Density-matrix bounds for chlorine peroxide (ClOOCl) as Cl1–O1–O2 bends, (6e, 6o)

The model geometry is C2, with these bond lengths in Å: Cl1–O1, Cl2–O2 1.78; O1–O2 1.31. Angle: Cl1–O1–O2 112°. Dihedral: Cl1–O1–O2–Cl2 −83°. From there the angle Cl1–O1–O2 is set to θ = 90°, 105°, 120°, 135°, 150°, 165° and 180°, the two arms turning rigidly. At each point H is the Coulomb Hamiltonian of 6 electrons in the 6 natural orbitals of a singlet CASSCF/cc-pVDZ solution, with 22 inner orbitals kept full. This finite model is defined by its integrals in double precision, and its lower bounds say nothing about the continuum.

Orbitals at 105° (main atomic weights):
1: σ(O1–O2); O1 2p 49%, O2 2p 48%
2: σ(Cl–O); O1 2p 36%, Cl1 3p 27%, O2 2p 20%
3: σ(Cl–O); O2 2p 35%, Cl2 3p 28%, O1 2p 19%
4: σ*(Cl–O); Cl2 3p 33%, O2 2p 25%, Cl1 3p 17%
5: σ*(Cl–O); Cl1 3p 34%, O1 2p 25%, Cl2 3p 17%
6: σ*(O1–O2); O2 2p 42%, O1 2p 40%

E(θ) is H's lowest singlet eigenvalue, in millihartree (mEh) from −1068.468 hartree. The correlation energy will mean its depth below the restricted Hartree–Fock solution of H that is reached from Φ, the closed-shell determinant of these orbitals with most weight in that state. How do the lower bounds hold up along this path, and do MP2 or coupled cluster fall below them?

Energy bounds are rounded outwards (lower ones down, upper ones up), and MP2, CCSD and CCSD(T) energies towards E. The bounds' gaps, and the percentages that follow, come from the printed numbers.

⟨H⟩ is linear in the one- and two-electron density matrices (the moments), so its minimum under conditions that every state obeys is a lower bound, here certified in interval arithmetic. The minimizing moments are called the optimum. With annihilators a, occupations n = a†a and their total N, ⟨B†B⟩ ≥ 0 for any linear combination B of monomials aa (D), a†a† (Q) or a†a (G). For aaa (T1) or a†aa (T2), the three-electron terms cancel in ⟨B†B + BB†⟩ ≥ 0. The moments are spin-invariant, and obey the sum rules ⟨X(N − 6)⟩ = ⟨XS_z⟩ = 0 for X = 1 or a†a.

Full CI gives the trial state Ψ, which is numerically exact, so the gaps below are the lower bounds' own slack.
θ | natural occupations | weight of Φ | correlation energy | E ≤
90° | 1.96 1.92 1.92 0.08 0.08 0.04 | 0.90 | 133 | −103.047
105° | 1.96 1.92 1.92 0.08 0.08 0.04 | 0.90 | 131 | −131.786
120° | 1.96 1.92 1.92 0.09 0.08 0.04 | 0.90 | 131 | −128.581
135° | 1.96 1.92 1.91 0.10 0.08 0.04 | 0.89 | 133 | −107.263
150° | 1.95 1.92 1.89 0.12 0.08 0.04 | 0.88 | 136 | −73.794
165° | 1.95 1.92 1.85 0.16 0.08 0.04 | 0.86 | 142 | −32.014
180° | 1.95 1.92 1.40 0.60 0.08 0.04 | 0.65 | 175 | 12.202

Lower bounds, with each gap as a share of the correlation energy:
θ | DQ | DQG | DQG+T1 | DQG+T1+T2
90° | −525 (317%) | −109.61 (4.9%) | −105.35 (1.7%) | −103.624 (0.43%)
105° | −580 (342%) | −138.21 (4.9%) | −133.99 (1.7%) | −132.325 (0.41%)
120° | −604 (363%) | −135.02 (4.9%) | −130.76 (1.7%) | −129.097 (0.39%)
135° | −613 (380%) | −113.87 (5.0%) | −109.50 (1.7%) | −107.773 (0.38%)
150° | −616 (399%) | −80.86 (5.2%) | −76.19 (1.8%) | −74.314 (0.38%)
165° | −616 (411%) | −40.09 (5.7%) | −34.70 (1.9%) | −32.556 (0.38%)
180° | −621 (362%) | 1.92 (5.9%) | 9.16 (1.7%) | 11.676 (0.30%)
mean seconds | 0.08 | 0.1 | 0.3 | 1.7

Next is the DQG optimum, uncertified. An eigenvalue is the least value of a condition's mean square over B with coefficients of norm 1 (– if above −10⁻⁵).
θ | DQG gap | largest difference from Ψ's occupations | T1 eigenvalue | T2 eigenvalue | gap closed by T1
90° | 6.563 | 0.0062 | −0.0062 | −0.011 | 65%
105° | 6.424 | 0.0061 | −0.0063 | −0.011 | 66%
120° | 6.439 | 0.0062 | −0.0067 | −0.011 | 66%
135° | 6.607 | 0.0071 | −0.0074 | −0.011 | 66%
150° | 7.066 | 0.0091 | −0.0082 | −0.012 | 66%
165° | 8.076 | 0.012 | −0.0089 | −0.014 | 67%
180° | 10.282 | 0.011 | −0.012 | −0.018 | 70%

At 105°, Ψ has the leading weights |222000⟩ 0.901, |211110⟩ 0.029, |022002⟩ 0.013 (digits are occupations of that point's natural orbitals, in order). The DQG optimum violates T2, for example on orbitals 1 [σ(O1–O2)], 2 [σ(Cl–O)], 4 [σ*(Cl–O)] and 6 [σ*(O1–O2)]. Take B₁ = a†₂↓a₄↑a₁↑ and B₂ = a†₁↓a₆↑a₁↑ (braces are anticommutators).
rounded mean of | Ψ | DQG
{B₁†, B₁} = n₁↑(1−n₂↓)n₄↑ + (1−n₁↑)n₂↓(1−n₄↑) = n₂↓ − n₁↑n₂↓ + n₁↑n₄↑ − n₂↓n₄↑ | 0.0334 | 0.0253
{B₂†, B₂} = n₁↑(1−n₁↓)n₆↑ + (1−n₁↑)n₁↓(1−n₆↑) | 0.0013 | 0.0003
{B₁†, B₂} = −[n₁↑ + (1−n₁↑)]a†₁↓a†₄↑a₆↑a₂↓ = −a†₁↓a†₄↑a₆↑a₂↓ | 0.0048 | 0.0103
In the last column the cross term's size exceeds the Cauchy–Schwarz limit √(0.0253×0.0003) = 0.0028. For B = B₁ − 2B₂, ⟨B†B + BB†⟩ = 0.0253 + 4×0.0003 − 4×0.0103 = −0.0147, against 0.0194 in Ψ. Alone, this 2×2 block gives E ≥ −137.93, closing 4.4% of the gap.

That optimum also violates T1, for example on orbitals 1 [σ(O1–O2)], 2 [σ(Cl–O)], 4 [σ*(Cl–O)] and 6 [σ*(O1–O2)]. Take B₁ = a₆↓a₆↑a₂↑ and B₂ = a₆↑a₄↓a₁↑.
rounded mean of | Ψ | DQG
{B₁†, B₁} = n₂↑n₆↑n₆↓ + (1−n₂↑)(1−n₆↑)(1−n₆↓) = 1 − n₂↑ − n₆↑ − n₆↓ + n₂↑n₆↑ + n₂↑n₆↓ + n₆↑n₆↓ | 0.0500 | 0.0449
{B₂†, B₂} = n₁↑n₄↓n₆↑ + (1−n₁↑)(1−n₄↓)(1−n₆↑) | 0.0021 | 0.0001
{B₁†, B₂} = −[n₆↑ + (1−n₆↑)]a†₂↑a†₆↓a₄↓a₁↑ = −a†₂↑a†₆↓a₄↓a₁↑ | 0.0048 | 0.0103
In the last column the cross term's size exceeds the Cauchy–Schwarz limit √(0.0449×0.0001) = 0.0021. For B = B₁ − 3B₂, ⟨B†B + BB†⟩ = 0.0449 + 9×0.0001 − 6×0.0103 = −0.0160, against 0.0401 in Ψ. Alone, this 2×2 block gives E ≥ −138.14, closing 1.1% of the gap.

At 180°, where the DQG gap is largest in mEh, Ψ has the leading weights |222000⟩ 0.653, |220200⟩ 0.278, |202020⟩ 0.023. The DQG optimum violates T2, for example on orbitals 1 [σ(O1–O2)] and 3 [mixed]. Take B₁ = a†₃↓a₃↑a₁↑ and B₂ = a†₁↓a₃↑a₁↑.
rounded mean of | Ψ | DQG
{B₁†, B₁} = n₁↑n₃↑(1−n₃↓) + (1−n₁↑)(1−n₃↑)n₃↓ = n₃↓ + n₁↑n₃↑ − n₁↑n₃↓ − n₃↑n₃↓ | 0.0012 | 0.0041
{B₂†, B₂} = n₁↑(1−n₁↓)n₃↑ + (1−n₁↑)n₁↓(1−n₃↑) | 0.0034 | −0.0007
{B₁†, B₂} = −[n₁↑n₃↑ − (1−n₁↑)(1−n₃↑)]a†₁↓a₃↓ = (1 − n₁↑ − n₃↑)a†₁↓a₃↓ | −0.0007 | −0.0045
The last column's −0.0007 for B₂ is already impossible, and the cross term makes it worse. For B = B₁ + B₂, ⟨B†B + BB†⟩ = 0.0041 − 0.0007 − 2×0.0045 = −0.0056, against 0.0032 in Ψ. Alone, this 2×2 block gives E ≥ 2.16, closing 2.3% of the gap.

That optimum also violates T1, for example on orbitals 1 [σ(O1–O2)], 5 [σ*(Cl2–O2)] and 6 [σ*(O1–O2)]. Take B₁ = a₆↑a₅↓a₁↑ and B₂ = a₆↑a₅↑a₁↓.
rounded mean of | Ψ | DQG
{B₁†, B₁} = n₁↑n₅↓n₆↑ + (1−n₁↑)(1−n₅↓)(1−n₆↑) = 1 − n₁↑ − n₅↓ − n₆↑ + n₁↑n₅↓ + n₁↑n₆↑ + n₅↓n₆↑ | 0.0061 | 0.0015
{B₂†, B₂} = n₁↓n₅↑n₆↑ + (1−n₁↓)(1−n₅↑)(1−n₆↑) | 0.0043 | −0.0008
{B₁†, B₂} = [n₆↑ + (1−n₆↑)]a†₁↑a†₅↓a₅↑a₁↓ = a†₁↑a†₅↓a₅↑a₁↓ | 0.0009 | 0.0037
The last column's −0.0008 for B₂ is already impossible, and the cross term makes it worse. For B = B₁ − B₂, ⟨B†B + BB†⟩ = 0.0015 − 0.0008 − 2×0.0037 = −0.0067, against 0.0086 in Ψ. Alone, this 2×2 block gives E ≥ 2.00, closing 0.8% of the gap.

MP2, CCSD (iterated from the CISD amplitudes) and CCSD(T) are floating-point values for the same H, on the restricted Hartree–Fock solution that Φ relaxes to. A value below a lower bound is marked with the first rung that shows it. Unmarked values lie above E.
θ | HOMO–LUMO gap (hartree) | MP2 | CCSD | CCSD(T)
90° | 0.78 | −66.3 | −102.29 | −102.57
105° | 0.79 | −94.9 | −131.05 | −131.34
120° | 0.77 | −91.0 | −127.82 | −128.13
135° | 0.73 | −68.3 | −106.39 | −106.78
150° | 0.66 | −32.3 | −72.68 | −73.24
165° | 0.57 | 14.0 | −30.37 | −31.34
180° | 0.35 | 92.3 | 15.6 | 10.79 < DQG+T1+T2
CCSD(T) is below this H's exact energy at 180°, by at least 11.676 − 10.79 = 0.886 mEh (0.51% of the correlation energy).

One point's lower bound and another's upper bound enclose E(180°) − E(105°), which the trial energies put at 143.988.
conditions | at least | at most | width over that
DQG | 1.92 − (−131.786) = 133.706 | 12.202 − (−138.21) = 150.412 | 12%
DQG+T1 | 9.16 − (−131.786) = 140.946 | 12.202 − (−133.99) = 146.192 | 3.6%
DQG+T1+T2 | 11.676 − (−131.786) = 143.462 | 12.202 − (−132.325) = 144.527 | 0.74%
DQG+T1 proves that 105° is the lowest of these points in this orbital space, whereas DQG cannot rule out 120°.